Slowest relaxation of a stirred mixture of 4 species

N particles react by
2A ⇌ A + B, k = 2 forward, 3 back
2A ⇌ 2B, k = 4 forward, 9 back
A + B ⇌ 2B, k = 2 forward, 3 back
A + C ⇌ B + C, k = 4 forward, 6 back
A + D ⇌ B + D, k = 6 forward, 9 back
A + D ⇌ 2C, k = 9 forward, 6 back
B + D ⇌ 2C, k = 18 forward, 8 back
at rates k·nn′/N, or k·n(n − 1)/N for like reactants. Bound the master equation's least nonzero decay rate Δ, over all compositions, as N → ∞.

All bounds are rounded outwards (lower ones down, upper ones up). The percentage width comes from the printed bounds.

Write dp/dt = −Hp/N. Detailed balance holds at A:B:C:D = 3:2:3:2, so H is similar to a sum of positive terms hᵢⱼ, one for each pair of particles. It conserves n(C) + 2n(D). Two particles: H = [[12,−3,−18], [−4,5,−6], [−8,−2,24]] on AA,AB,BB; H = [[4,−6], [−4,6]] on AC,BC; H = [[15,−9,−12], [−6,27,−16], [−9,−18,28]] on AD,BD,CC; and H = 0 on any other pair. So a pair term has norm at most 44.696.

Upper bounds. The fractions obey a′ = −10a² + ab − 4ac − 15ad + 21b² + 6bc + 9bd + 6c², b′ = 10a² − ab + 4ac + 6ad − 21b² − 6bc − 27bd + 8c², c′ = 18ad + 36bd − 28c², d′ = −9ad − 18bd + 14c². Near an equilibrium, linear observables are eigenfunctions up to an error of order 1/√N, so each nonzero eigenvalue x of the linearized dynamics is at least Δ. Among the species present, its matrix is minus the Jacobian. For absent species it is instead minus the rate matrix of one such particle in that background, which counts as lost when a reaction leaves two of them. A search for equilibria with low x gave these examples. By composition A:B:C:D,
0:0:0:1 has [[15,−9,0,0], [−6,27,0,0], [0,0,0,0], [0,0,0,0]], x²(x² − 42x + 351) = 0, so Δ ≤ 21 − 3√10 ≤ 11.5132.
3:2:0:0 has [[58,−87,0,0], [−58,87,0,0], [0,0,0,0], [0,0,0,63]]/5, x²(5x − 63)(x − 29) = 0, so Δ ≤ 63/5.
54:36:9:1 has [[1095,−1629,−108,486], [−1086,1647,−144,648], [−18,−36,504,−2268], [9,18,−252,1134]]/100, x²(10000x² − 438000x + 4502601) = 0, so Δ ≤ 16.49.
3:2:3:2 has [[100,−123,−36,27], [−82,159,−48,36], [−36,−72,168,−126], [18,36,−84,63]]/10, x²(100x² − 4900x + 59109) = 0, so Δ ≤ 21.48.
3:2:6:8 has [[202,−195,−72,27], [−130,339,−96,36], [−144,−288,336,−126], [72,144,−168,63]]/19, x²(361x² − 17860x + 213843) = 0, so Δ ≤ 20.32.

Lower bounds. H² sums products of pair terms that coincide (≥ 0), share one particle (T) or are disjoint (R ≥ 0). If T + tR ≥ κH for n particles and some fixed t, averaging over the n-subsets of N particles gives T + tR(n − 3)/(N − 3) ≥ κH(N − 2)/(n − 2). For large N the left side is at most H², so Δ ≥ κ/(n − 2). For n = 3, κ is the least generalized eigenvalue away from the zero mode. On the classes of connected states on which H acts:
AAA,AAB,ABB,BBB: H = [[36,−6,−18,0], [−12,22,−12,−54], [−24,−8,34,−18], [0,−8,−4,72]], T = [[900,−174,−558,648], [−348,686,−108,−2970], [−744,−72,926,−1170], [192,−440,−260,3492]], 7κ³ − 664κ² + 19057κ − 170040 = 0, κ = 18.76
AAC,ABC,BBC: H = [[20,−9,−18], [−12,15,−18], [−8,−6,36]], T = [[272,−132,−216], [−176,292,−480], [−96,−160,696]], 6κ² − 211κ + 1756 = 0, κ = 13.52
AAD,ABD,ACC,BBD,BCC: H = [[42,−12,−12,−18,0], [−16,47,−16,−24,−12], [−18,−18,36,0,−12], [−8,−8,0,78,−16], [0,−9,−8,−36,40]], T = [[1242,−531,−372,−1242,576], [−708,1482,−232,−1854,−96], [−558,−261,636,1188,−576], [−552,−618,352,4122,−984], [576,−72,−384,−2214,1080]], κ = 11.08
ACD,BCD,CCC: H = [[19,−15,−36], [−10,33,−48], [−9,−18,84]], T = [[408,90,−1872], [60,972,−2832], [−468,−1062,4704]], 53κ² − 3748κ + 43464 = 0, κ = 14.62
ADD,BDD,CCD: H = [[30,−18,−12], [−12,54,−16], [−18,−36,28]], T = [[558,−756,−36], [−504,1566,−360], [−54,−810,396]], κ² − 42κ + 351 = 0, κ = 21 − 3√10
So Δ ≥ 11.0.
For n = 4, t = 1, κ is the least generalized eigenvalue away from the zero mode. On the worst classes of connected states on which H acts:
AAAD,AABD,AACC,ABBD,ABCC,BBBD,BBCC: H = [[81,−15,−12,−18,0,0,0], [−30,79,−16,−30,−12,−54,0], [−27,−18,56,0,−15,0,−18], [−24,−20,0,103,−16,−45,−12], [0,−18,−20,−36,53,0,−30], [0,−8,0,−10,0,153,−16], [0,0,−8,−9,−10,−54,76]], T + R = [[5706,−1632,−1032,−2232,648,1620,432], [−3264,5984,−752,−3492,−492,−9288,1872], [−2322,−846,2552,1728,−1104,1944,−1296], [−2976,−2328,1024,9416,−1328,−9000,−576], [1944,−738,−1472,−2988,2772,4212,−2736], [480,−1376,256,−2000,416,19746,−2736], [432,936,−576,−432,−912,−9234,5040]], κ = 23.38
AADD,ABDD,ACCD,BBDD,BCCD,CCCC: H = [[72,−21,−12,−18,0,0], [−28,89,−16,−42,−12,0], [−36,−36,51,0,−21,−72], [−8,−14,0,132,−16,0], [0,−18,−14,−72,67,−96], [0,0,−9,0,−18,168]], T + R = [[4500,−2358,−768,−2160,792,864], [−3144,6924,−928,−7164,−492,2304], [−2304,−2088,2904,3672,−468,−11520], [−960,−2388,544,14292,−2208,1536], [1584,−738,−312,−9936,5508,−16704], [324,648,−1440,1296,−3132,23520]], κ = 30.42
ADDD,BDDD,CCDD: H = [[45,−27,−12], [−18,81,−16], [−27,−54,28]], T + R = [[1674,−2268,−72], [−1512,4698,−720], [−162,−2430,792]], κ² − 84κ + 1404 = 0, κ = 42 − 6√10
So Δ ≥ 11.5131.

Lower bounds on Δ as n grows. Knabe's version uses only the n-particle gap ε and the pair term's norm, and the other columns are κ/(n − 2):
n | largest matrix | gap ε of H ≥ | Knabe (ε − 44.696)/(n − 2) | t = 0 | t = 1 | t = 100 | seconds
3 | 5 | 27.73 | none | 11.08 | 11.08 | 11.08 | 0.05
4 | 7 | 55.35 | 5.327 | 11.5131 | 11.5131 | 11.5131 | 0.07
5 | 9 | 68.53 | 7.94 | 11.5131 | 11.5131 | 11.5131 | 0.09
7 | 15 | 92.2 | 9.5008 | 11.5131 | 11.5131 | 11.5131 | 0.1
10 | 26 | 127.1 | 10.3005 | 11.5131 | 11.5131 | 11.5131 | 0.2
15 | 51 | 184.9 | 10.7 | 11.5131 | 11.5131 | 11.5131 | 0.4
25 | 126 | 300.2 | 11.1 | 11.5131 | 11.5131 | 11.5131 | 2

So 11.5131 ≤ Δ ≤ 11.5132, a width of under 0.001% of the upper bound. A worst state (uncertified) at n = 25, t = 100 has mean composition 3:1:1:95%, against 0:0:0:100% for the best equilibrium above.